The best order of 6 unequal ions on a ring

6 classical particles move on a circle of radius 1: 1 of kind A (charge q = 1), 2 of kind B (charge q = 2), 2 of kind C (charge q = 3) and 1 of kind D (charge q = 4). A pair at chord distance r adds qq′/r. Find the order in the ground state, and enclose its energy E₀.

Bounds, including the cost of other orders, are rounded outwards (lower ones down, upper ones up), and the closest rival's energy down and its slack up. Percentages come from the printed bounds.

Clusters first. Each pair is best off diametrically opposite, which gives AB 2 × 1, AC 2 × 1.5, AD 1 × 2, BB 1 × 2, BC 4 × 3, BD 2 × 4, CC 1 × 4.5, CD 2 × 6. So E₀ ≥ 45.5. The sum of a triple's three such pair energies has the minimum (certified as below) ABB 4.569 (×1), ABC 6.228 (×4), ABD 7.859 (×2), ACC 8.437 (×1), ACD 10.611 (×2), BBC 9.206 (×2), BBD 11.437 (×1), BCC 12.079 (×2), BCD 14.893 (×4), CCD 19.019 (×1). Each pair lies in 4 triples, and dividing the total by 4 gives E₀ ≥ 51.86. The 15 clusters of 4, divided by 6, give 56.91. The 6 clusters of 5, divided by 4, give 61.14.

In a fixed cyclic order a pair's angle θ stays between 0 and 2π, and with r = 2 sin(θ/2) its energy has a second derivative of at least (1/8)qq′. Under shifts δ with Σqδ = 0, the pairs' Taylor terms ½ × (1/8)qq′(δ − δ′)² add up to (15/16)Σqδ², as Σq = 15. So trial angles with net torques G (per radian) bound their whole order by E ≥ E_trial − Σ (4/15)G²/q. Take ACBCBD at 0, 50.8, 111.8, 172.9, 234.4, 302.9 degrees. For each later particle, a row gives the distance, the pair energy and the torque on that particle, each calculated from the angles.
A₁ | 0.8579, 3.497032, 3.682366 | 1.6561, 1.207641, 0.408817 | 1.9962, 1.502884, 0.046618 | 1.7788, 1.124333, −0.288914 | 0.9559, 4.184753, −3.845671
C₂ | 1.0151, 5.910883, 5.017344 | 1.7501, 5.142608, 1.422365 | 1.999, 3.001481, −0.047163 | 1.617, 7.421116, −2.700829
B₃ | 1.0166, 5.902142, 4.999941 | 1.7543, 2.280122, 0.624165 | 1.9906, 4.01884, −0.195255
C₄ | 1.0226, 5.867476, 4.93117 | 1.8126, 6.620268, 1.543541
B₅ | 1.1256, 7.107258, 5.219203
particle | G | slack
A₁ | −0.003216 | 2.8×10⁻⁶
C₂ | −0.009351 | 7.8×10⁻⁶
B₃ | −0.00269 | 9.6×10⁻⁷
C₄ | −0.005787 | 3.0×10⁻⁶
B₅ | 0.000055 | 4.0×10⁻¹⁰
D₆ | 0.020989 | 2.9×10⁻⁵
The rows' pair energies sum to 11.516643 + 21.476088 + 12.201104 + 12.487744 + 7.107258. The minimum for ACBCBD is therefore in [64.78879, 64.78884].

trial for ACBCBD | lower | upper | gap/E₀
equal spacing | 63.4 | 65.2 | 2.8%
equilibrium rounded to 5° | 64.54 | 64.84 | 0.46%
equilibrium rounded to 1° | 64.7834 | 64.7898 | 0.0099%
equilibrium rounded to 0.1° | 64.788791 | 64.788836 | 6.9×10⁻⁵%
Measured from the final upper bound, the cluster bounds leave 30%, 20%, 12% and 5.6%.

The closest rival, ACCBBD, taken at 0, 51, 121, 182, 235, 303, has the torques 0.0221, 0.0455, −0.0367, −0.0353, 0.0082, −0.0038, so it can't go below its energy less its slack, 64.8074 − 0.0007 = 64.8067. Certifying all 16 orders (up to rotation and reflection) at their equilibria, in interval arithmetic, took 0.04 s.
rank | order | spacings, each to the nearest degree | E, at least
1 | ACBCBD | 51, 61, 61, 62, 69, 57 | 64.788823
2 | ACCBBD | 51, 70, 61, 53, 68, 57 | 64.8073
3 | ACBDBC | 50, 61, 69, 69, 61, 50 | 64.8110
4 | ABCCBD | 43, 61, 70, 62, 68, 56 | 64.8271
5 | ACBBCD | 51, 61, 53, 61, 78, 57 | 64.8386
6 | ABDBCC | 43, 68, 69, 62, 70, 50 | 64.8498
7 | ABCBCD | 43, 60, 61, 62, 78, 56 | 64.8517
8 | ACBBDC | 50, 61, 53, 68, 78, 50 | 64.8533
9 | ABDCBC | 43, 68, 78, 61, 61, 49 | 64.8782
10 | ABCBDC | 42, 60, 61, 69, 78, 50 | 64.8821
11 | ABCDBC | 42, 61, 78, 69, 61, 49 | 64.8867
12 | ABBCCD | 43, 52, 61, 70, 78, 56 | 64.889
13 | ABBDCC | 42, 52, 68, 78, 70, 49 | 64.917
14 | ABCCDB | 42, 60, 70, 78, 68, 42 | 64.942
15 | ABBCDC | 42, 52, 61, 78, 78, 49 | 64.943
16 | ABCDCB | 42, 61, 78, 78, 61, 42 | 64.975
The first equilibrium's energy is at most 64.788824. So 64.788823 ≤ E₀ ≤ 64.788824, and the ground state is ACBCBD. Any inequivalent order costs at least 0.018 more, about 0.028% of E₀.